Frustrating spins 1/2 on a square bipyramid

All 6 sites have spin s = 1/2. H = Σ J Sᵢ·Sⱼ over 12 bonds:
J = 2 on 1–4, 2–3
J = 1 on 1–5, 1–6, 2–5, 2–6
J = x on 1–2, 3–4, 3–5, 3–6, 4–5, 4–6
As x rises from 0, bound the first point x* at which the ground state's total spin changes.

Bounds are rounded outwards (lower ones down, upper ones up), and the intercepts and slopes of the states' lines are rounded up. Percentages come from the printed bounds.

Write H = A + xB. For x ≤ 0, Lieb–Mattis applies to the sublattices {1,2} and {3,4,5,6}, of spins 2×1/2 = 1 and 4×1/2 = 2, so S = 1. Let E be the lowest energy with S = 1, and F that of the other 3 sectors. Certified diagonalization (<0.1 s) gives, at x = 0:
S | multiplets | energy ≥ | slope ⟨B⟩ ≤
0 | 5 | −3.001 | 0.001
1 | 9 | −3.546 | 1.002
2 | 5 | −1.001 | 1.501
3 | 1 | 1.999 | 1.501

Split B into solvable pieces, with S(…) summing spins:
  0.5 S(3,4)·S(5,6) ≥ −0.5×1×(1 + 1) = −1
  0.25 S(3,4,5)² ≥ 0.25×(1/2)×(3/2) = 0.1875; likewise S(3,4,6)²
  S₁·S₂ ≥ −(1/2)×(1/2 + 1) = −0.75
Pairs in several pieces get their full J: 2×0.5 = 1 on 3–4, 3–5 (and pairs equivalent by symmetry). Subtract the squares' s(s+1) terms, 1.5×0.75 = 1.125. So B ≥ −1 + 2×0.1875 − 0.75 − 1.125 = −2.5. By Weyl, F ≥ −3.001 − 2.5x while E's state at x = 0 gives E ≤ −3.545 + 1.002x, so x* ≥ 0.544/3.502 ≥ 0.155.

E and F are concave, so they lie above their chords and below their states' lines ⟨A⟩ + x⟨B⟩. The spin holds while one of E's lines is under F's chords, and has changed once one of F's lines is under E's chords. A coarse scan first finds the spin changed at x = 1, so start there.
x = 1: E ≥ −3.233 with line −2.732 − 0.499x, and F ≥ −3.501 (S = 0) with line −1.999 − 1.499x.
  −3.545 + 1.002x minus F's chord is −0.544 at 0 and 0.958 at 1, so x* ≥ 1×0.544/1.502 ≥ 0.36.
  −1.999 − 1.499x minus E's chord is 1.547 at 0 and −0.265 at 1, so x* ≤ 1×1.547/1.812 ≤ 0.86.
x = 0.5: E ≥ −3.186 with line −3.361 + 0.354x, and F ≥ −3.053 (S = 0) with line −2.941 − 0.222x.
  [0, 0.5] is safe: at worst, at 0.5, −3.184 < −3.053.
  −3.361 + 0.354x minus F's chord is −0.131 at 0.5 and 0.494 at 1, so x* ≥ 0.5 + 0.5×0.131/0.625 ≥ 0.60.
  −1.999 − 1.499x minus E's chord is 0.4375 at 0.5 and −0.265 at 1, so x* ≤ 0.5 + 0.5×0.4375/0.7025 ≤ 0.82.
x = 0.7: E ≥ −3.152 with line −3.141 − 0.013x, and F ≥ −3.108 (S = 0) with line −2.877 − 0.329x.
  [0.5, 0.7] is safe: at worst, at 0.7, −3.150 < −3.108.
  −3.141 − 0.013x minus F's chord is −0.0421 at 0.7 and 0.347 at 1, so x* ≥ 0.7 + 0.3×0.0421/0.3891 ≥ 0.732.
  −1.999 − 1.499x minus E's chord is 0.1037 at 0.7 and −0.265 at 1, so x* ≤ 0.7 + 0.3×0.1037/0.3687 ≤ 0.785.
x = 0.8: E ≥ −3.162 with line −3.008 − 0.191x, and F ≥ −3.22 (S = 0) with line −2.176 − 1.303x.
  −3.141 − 0.013x minus F's chord is −0.0421 at 0.7 and 0.0686 at 0.8, so x* ≥ 0.7 + 0.1×0.0421/0.1107 ≥ 0.738.
  −2.176 − 1.303x minus E's chord is 0.0639 at 0.7 and −0.0564 at 0.8, so x* ≤ 0.7 + 0.1×0.0639/0.1203 ≤ 0.754.
x = 0.75: E ≥ −3.1543 with line −3.076 − 0.1041x, and F ≥ −3.1558 (S = 0) with line −2.2126 − 1.2574x.
  −3.076 − 0.1041x minus F's chord is −0.04087 at 0.7 and 0.001725 at 0.75, so x* ≥ 0.7 + 0.05×0.04087/0.042595 ≥ 0.7479.
  −2.2126 − 1.2574x minus E's chord is 0.05922 at 0.7 and −0.00135 at 0.75, so x* ≤ 0.7 + 0.05×0.05922/0.06057 ≤ 0.7489.

So 0.7479 ≤ x* ≤ 0.7489. The width is 0.13% of the lower end, and Weyl's bound reached 21% of that end. To first order in x, S = 0 would cross at (−3.001 + 3.546)/(1.002 − 0.001) ≈ 0.544. Classical spins start to cant near 0.219. Further diagonalization finds a ground state with S = 0 at x = 0.751, 1, 1.5, 2, 3, 5 and 10.